Weighted clusters for the spin-1/2 ring-exchange model on a modulated simple cubic lattice, J = (1, 0.3, 0.6), K = 0.3

Spins 1/2 sit on an infinite simple cubic lattice with a periodic pattern of couplings. Its 3D cell has two sites (A1, A2), and A2(1,0,0) is A2 shifted by (1,0,0) cells. Each cell's six bonds form three symmetry classes:
class 1, J₁ = 1: A1–A2, A1–A2(1,0,0) (making chains)
class 2, J₂ = 0.3: A1–A2(0,−1,−1), A1–A2(1,−1,−1) (making chains)
class 3, J₃ = 0.6: A1–A2(0,0,−1), A1–A2(1,−1,0) (making chains)
H = Σ J Sᵢ·Sⱼ + K Σ R counts each bond once, with K = 0.3 and ħ = 1. Each cell has a term R on the rings A1–A2(0,0,−1)–A1(0,1,0)–A2(1,0,0), A1–A2–A1(0,0,1)–A2(1,−1,0), A1–A2(1,−1,−1)–A1(1,−1,0)–A2(1,−1,0) and A1–A2(1,−1,0)–A1(1,0,1)–A2(1,0,0). It is the cyclic permutation of the four spins plus its inverse. Bound the ground-state energy per site, e.

Bounds are rounded outwards (lower ones down, upper ones up). Unless stated otherwise, gaps and percentages come from the printed numbers.

Let c₁, c₂, c₃ be the means of ⟨S·S⟩ over each class and r that of ⟨R⟩ over the rings. Then e = c₁ + 0.3 c₂ + 0.6 c₃ + 0.6 r. One bond has S·S = −3/4, 1/4 at total spin 0, 1, with levels −0.75, 0.25 in class 1; −0.225, 0.075 in class 2; −0.45, 0.15 in class 3. R lies between −2 and 2. Term by term, e ≥ −0.75 − 0.225 − 0.45 − 2 × 0.6 = −2.6250.

Any state bounds e from above. These repeat a unit along the given cell vectors, perhaps with commuting or disjoint gates on top, so that interval arithmetic can evaluate them on the infinite lattice.
optimized unit | repeated by | e ≤
two unentangled spins | (1,0,0) (0,1,0) (0,0,1) | −0.475 + 10⁻⁶
one 16-site cluster | (2,−1,0) (1,0,2) (0,2,0) | −0.5962
one 16-site cluster joined by four 4-site gates | (2,−1,0) (1,0,2) (0,2,0) | −0.7249

For Anderson's cluster bound, spread one cell's total couplings, 2 for c₁, 0.6 for c₂, 1.2 for c₃ and 1.2 for r, over the matching terms in a cluster, to make an operator W. Averaged over its symmetry copies, ⟨W⟩ = 2e in the ground state, so e ≥ λ/2 for its lowest eigenvalue λ. The weights can be tuned, and other terms added with weights that cancel over equivalent places, since neither changes that average. These are six of 50 clusters tried with tuned weights, each the best trade-off of bound and simplicity in its size range, except V, picked as a weaker contrast:
I, a class-3 bond with four of its ten neighbours: A1, A2(0,0,−1), A1(−1,0,−1), A2(0,−1,−1), A1(0,0,−1), A2(1,−1,−1)
II, a class-3 bond with six of its ten neighbours: A1, A2(0,0,−1), A1(−1,0,−1), A2(0,−1,−1), A1(−1,1,0), A2, A1(0,0,−1), A2(1,−1,−1)
III, a hexagon with five of its 20 neighbours: A1, A2, A1(−1,0,0), A2(0,−1,0), A1(0,−1,0), A2(1,−1,0), A1(0,0,1), A2(0,−1,−1), A1(−1,1,0), A2(0,0,−1), A2(−1,0,−1)
IV, a square with eight of its 16 neighbours: A1, A2, A1(−1,0,0), A2(0,−1,−1), A1(0,−1,0), A1(−1,0,−1), A1(0,0,1), A1(−1,1,0), A2(0,−1,0), A2(0,0,−1), A2(1,−1,0), A2(−1,0,−1)
V, A1 with its six neighbours and six further sites: A1, A2(0,−1,−1), A2(1,−1,−1), A2(0,0,−1), A2(1,−1,0), A2, A2(1,0,0), A1(1,−1,−1), A1(−1,−1,−1), A1(0,−1,0), A1(0,0,−1), A1(1,−1,0), A1(−1,0,−1)
VI, a square with twelve of its 16 neighbours: A1, A2, A1(−1,0,0), A2(0,−1,−1), A1(0,−1,0), A1(−1,0,−1), A1(0,0,1), A1(−1,1,0), A2(0,−1,0), A2(0,0,−1), A2(1,−1,0), A2(−1,0,−1), A1(0,−1,−1), A1(−1,−1,−1), A2(1,0,0), A2(−1,0,0)

The table has certified lower bounds on e, with the number of free weights in brackets. The gap is from a row's best bound to the best trial state's energy, relative to 0.8749, that state's depth below the infinite-temperature energy 0.15.
cluster | sites | bonds by class | equal weights | tuned weights | added pair terms | added four-site terms | gap | seconds
I | 6 | 2+2+3 | −1.5292 | −1.5284 (1) | −1.5284 (3) | none free | 92% | <0.1
II | 8 | 3+3+4 | −1.4253 | −1.3264 (9) | −1.3246 (18) | −1.3173 (71) | 68% | 0.6
III | 11 | 4+6+7 | −1.1696 | −1.1202 (9) | −1.1046 (22) | not run | 43% | 0.5
IV | 12 | 6+6+8 | −1.1248 | −1.0829 (5) | −1.0805 (12) | −1.0463 (76) | 37% | 3
V | 13 | 8+2+6 | −1.1933 | −1.1337 (3) | −1.0950 (11) | not run | 42% | 1
VI | 16 | 10+6+8 | −1.0725 | −1.0211 (7) | −1.0125 (24) | not run | 33% | 26
On VI, tuned weights close 15% of the gap from −1.0725 and added pair terms 2.5%. The 12 sites of IV beat the 13 of V by 0.0487.

Number the sites of VI from 1 to 16. Each row's terms share its weight evenly.
for | terms | equal weight | mean in a ground state of that W | tuned weight
c₁ | 1–2, 2–3 | 0.4 | −0.079 | 0.66
c₁ | 1–15, 3–16 | 0.4 | −0.318 | 0.51
c₁ | 4–13, 4–14 | 0.4 | −0.353 | 0.5
c₁ | 5–9, 5–11, 6–10, 6–12 | 0.8 | −0.367 | 0.33
c₂ | 1–4, 3–4 | 0.2 | 0.037 | 0.49
c₂ | 7–9, 7–11, 8–10, 8–12 | 0.4 | −0.135 | 0.11
c₃ | 1–10, 1–11, 3–9, 3–12 | 0.6 | −0.171 | 0.63
c₃ | 2–7, 2–8 | 0.3 | −0.268 | 0.16
c₃ | 4–5, 4–6 | 0.3 | −0.104 | 0.41
r | 1–2–7–11, 3–9–7–2, 3–12–8–2, 8–10–1–2 | 0.6 | −1.130 | 0.49
r | 3–4–5–9, 5–4–1–11, 6–4–1–10, 6–12–3–4 | 0.6 | −1.020 | 0.71
Equal weights let c₁ be −0.367 on 5–9 but −0.079 on the equivalent 1–2. Tuning gives these two terms the weights 0.083 and 0.33, and both means become −0.184 in a mixture of the tuned W's lowest states. For total Sᶻ = 0, 1, 2, 3, 4, W's lowest levels are −2.0424, −2.0424, −2.0371, −2.0023, −1.8853, and no other sector goes below the least of them. With these rounded weights, interval Cholesky factorization proves W ≥ −2.0424, so e ≥ −1.0212. The table's −1.0211 comes from a separate certificate, with the weights tuned to seven decimals.

That optimum still tells apart operators that the lattice makes equivalent. Added terms equalize the sets (a), (b) and (c) in turn, each the best of up to four tried, using six of the 17 further free weights.
set | added terms | mean just before its turn | weight
(a) | S·S on 1–3 | 0.004 | −0.08
(a) | S·S on 2–15, 2–16 | 0.019 | 0.03
(a) | S·S on 9–11, 10–12 | 0.036 | −0.02
(a) | S·S on 13–14 | 0.250 | 0.07
(b) | S·S on 1–13, 3–14 | −0.013 | −0.02
(b) | S·S on 2–4 | −0.006 | −0.1
(b) | S·S on 5–7, 6–8 | 0.015 | 0.12
(c) | S·S on 2–5, 2–6 | −0.032 | −0.05
(c) | S·S on 9–14, 10–13, 11–13, 12–14 | 0.003 | 0.05
The eleven earlier weights are now 0.63, 0.46, 0.68, 0.23, 0.4, 0.2, 0.58, 0.14, 0.48, 0.44, 0.76. With this rounding, W ≥ −2.0271, so e ≥ −1.0136, a gain of 0.0076. With unrounded weights, the three steps bring 86%, 8% and 6% of the gain. The table's −1.0125 comes from a separate certificate, with all 24 free weights tuned to seven decimals.

The best lower bound is the table's entry for VI with added pair terms, whose certificate isn't printed. So −1.0125 ≤ e ≤ −0.7249, which is 0.2499 to 0.5375 below the unentangled state's −0.475. Diagonalizing 20 sites with periods (2,−1,−1) (1,0,2) (0,2,0) gives an uncertified −0.7841.
uncertified mean | optimum of cluster VI | best trial state | difference × coefficient in e
c₁ | −0.1794 | −0.2931 | −0.1137
c₂ | −0.1020 | 0.1000 | 0.0606
c₃ | −0.1744 | −0.1740 | 0.0002
r | −1.1629 | −0.5957 | 0.3403
The last column adds up to 0.2874, which differs from cluster VI's gap of 0.2876 owing to rounding.

Retuning cluster IV, without added terms, at other values of K gives these bounds, beside its uncertified means:
K | e ≥ | c₁ | c₂ | c₃ | r
−0.3 | −1.1600 | −0.36 | −0.36 | −0.23 | 0.92
−0.1 | −0.8299 | −0.43 | −0.41 | −0.24 | 0.67
0.1 | −0.7225 | −0.43 | −0.31 | −0.20 | −0.38
0.5 | −1.5737 | −0.19 | −0.11 | −0.15 | −1.26
0.7 | −2.0837 | −0.16 | −0.10 | −0.16 | −1.28
1.1 | −3.1176 | −0.14 | −0.09 | −0.16 | −1.30
Used as a trial state at another K, the original ground state has energy e + (2r)(K − 0.3), which can't be below that row's bound. Since e ≤ −0.7249, K = 1.1 gives r ≥ (−3.1176 + 0.7249)/1.6 ≥ −1.496 and K = 0.1 gives r ≤ (−0.7225 + 0.7249)/(−0.4) ≤ −0.006.